Ground-state bootstrap of a pair of double wells

On the whole of ℝ², with ħ = 1, H = ½(p_x² + p_y²) + V and
  V = −2(x² + y²) + 0.5(x⁴ + y⁴) + 0.1(x − y)⁴.
Bound the ground energy E₀ on both sides.

Bounds, including derived ones, are rounded outwards (lower ones down, upper ones up). Widths, growth factors and percentages come from the printed numbers, and keep two significant digits.

Expanded, V = 0.6x⁴ − 0.4x³y + 0.6x²y² − 0.4xy³ + 0.6y⁴ − 2x² − 2y². The ground state is invariant under (x, y) → (−x, −y) and (x, y) → (y, x). The partial derivatives of V are
  V_x = 2.4x³ − 1.2x²y + 1.2xy² − 0.4y³ − 4x
  V_y = −0.4x³ + 1.2x²y − 1.2xy² + 2.4y³ − 4y
Stationarity, ⟨[H, O]⟩ = 0, gives
  O = xp_x: ⟨p_x²⟩ = 2.4⟨x⁴⟩ − 1.2⟨x³y⟩ + 1.2⟨x²y²⟩ − 0.4⟨xy³⟩ − 4⟨x²⟩
So E₀ = ⟨ε⟩, with ε = 1.8x⁴ − 1.2x³y + 1.8x²y² − 1.2xy³ + 1.8y⁴ − 4x² − 4y².

Every state has ⟨O†O⟩ ≥ 0, and the ground state also has ⟨O†[H, O]⟩ ≥ 0, as O cannot lower its energy. For O = ∂_x + W, with a polynomial W, these are ⟨P⟩ ≥ 0 and ⟨N⟩ ≥ 0, where
  P = xV_x + W² − W_x, N = ½V_xx − 2WV_x + 0.5|∇W|², and likewise in the other variables.

From below:
  O = ∂_x + 0.9x − 0.7y: P₁ = 2.4x⁴ − 1.2x³y + 1.2x²y² − 0.4xy³ − 3.19x² − 1.26xy + 0.49y² − 0.9
  O = ∂_y − 0.7x + 0.9y: P₂ = −0.4x³y + 1.2x²y² − 1.2xy³ + 2.4y⁴ + 0.49x² − 1.26xy − 3.19y² − 0.9
  ε − 0.5P₁ − 0.5P₂ = 0.6x⁴ − 0.4x³y + 0.6x²y² − 0.4xy³ + 0.6y⁴ − 2.65x² + 1.26xy − 2.65y² + 0.9
This equals −3.3 + vᵀGv, where the positive pivots of G's Gaussian elimination show that it is a sum of squares:
  v = (y², xy, x², 1), G = [0.6, −0.2, 0.25, −1.325; −0.2, 0.1, −0.2, 0.63; 0.25, −0.2, 0.6, −1.325; −1.325, 0.63, −1.325, 4.2], pivots ≈ 0.60, 0.033, 0.088, 0.062
Hence E₀ ≥ −3.3.

From above:
  O = ∂_x + 2x: N₃ = −9.6x⁴ + 4.8x³y − 4.8x²y² + 1.6xy³ + 19.6x² − 1.2xy + 0.6y²
  O = ∂_y + 2y: N₄ = 1.6x³y − 4.8x²y² + 4.8xy³ − 9.6y⁴ + 0.6x² − 1.2xy + 19.6y²
  −ε − 0.2N₃ − 0.2N₄ = 0.12x⁴ − 0.08x³y + 0.12x²y² − 0.08xy³ + 0.12y⁴ − 0.04x² + 0.48xy − 0.04y²
This equals −0.23 + 0.04y² + vᵀGv:
  v = (y², xy, x², 1), G = [0.12, −0.04, −0.1, −0.04; −0.04, 0.32, −0.04, 0.24; −0.1, −0.04, 0.12, −0.02; −0.04, 0.24, −0.02, 0.23], pivots ≈ 0.12, 0.31, 0.019, 0.049
Hence E₀ ≤ 0.23.

Give weight 1 to x and y and weight 2 to each momentum. Both conditions, for all O up to a total weight, and stationarity, for products of two such O, form a semidefinite program in the moments. Its least and greatest ⟨H⟩ bound E₀, and its duals are checked exactly. The width between the bounds is relative to the zero-point energy, E₀ − min V ≈ 2.53.

constraints | free moments | lower | upper | width | seconds
⟨V⟩ with position moments only | 5 | −4.0001 | none | — | 0.02
weight 2, without ⟨O†[H, O]⟩ ≥ 0 | 5 | −3.19 | none | — | 0.03
weight 2 (8 operators) | 5 | −3.19 | −0.28 | 1.2 | 0.05
weight 3 (16 operators) | 10 | −1.60 | −0.49 | 0.44 | 0.07
weight 4 (30 operators) | 16 | −1.4768 | −1.22 | 0.10 | 0.1
weight 5 (50 operators) | 25 | −1.46762 | −1.435 | 0.013 | 0.3
weight 6 (80 operators) | 35 | −1.4672296 | −1.457 | 0.0040 | 0.9
weight 7 (120 operators) | 49 | −1.46722176 | −1.467205 | 6.6×10⁻⁶ | 3
weight 8 (175 operators) | 64 | −1.46722170 | −1.46722168 | 7.9×10⁻⁹ | 12

Trial states give E₀ ≤ −1.428 (Hartree product) and E₀ ≤ −1.46722168 (44 oscillator states a variable). The bootstrap's upper bound passes the first at weight 5.

With constraints left out at weight 6, each bound's distance from the opposite end of the best interval, [−1.46722170, −1.46722168], grows by the factor in brackets:

restriction | lower | upper
momenta appear in no product | −1.70 (×29000) | −0.40 (×100)
no product of two momenta | −1.46794 (×91) | −1.36 (×10)
⟨O†O⟩ only without momenta | −1.467265 (×5.5) | −1.439 (×2.8)
⟨O†[H, O]⟩ ≥ 0 only to weight 5, stationarity kept | −1.46762 (×50) | −1.435 (×3.2)
⟨O†O⟩ only to weight 5 | −1.467256 (×4.3) | −1.440 (×2.7)

The same constraints bound other means. The further columns are uncertified.

mean of | certified at weight 6 | a loose optimum at weight 2, without ⟨O†[H, O]⟩ ≥ 0 | Hartree product state
x² | [1.490, 1.511] | 1.913 | 1.56
xy | [1.240, 1.267] | 1.60 | 1.32
x⁴ | [3.406, 3.468] | 3.724 | 3.61
p_x² | [1.009, 1.044] | 0.43 | 1.13

The loose optimum has ⟨x⁴⟩/⟨x²⟩² = 1.02, while the true ratio is in [1.491, 1.563]. A Gaussian with variances 0.2 and 0.2, centred at (1.2, 1.2), gives E₀ ≤ −1.340, above the best upper bound by 5.0% of the zero-point energy. The harmonic approximation min V + ½Σω, with min V ≈ −4 and ω ≈ 2.83, 2.83, gives −1.17, which is provably too high.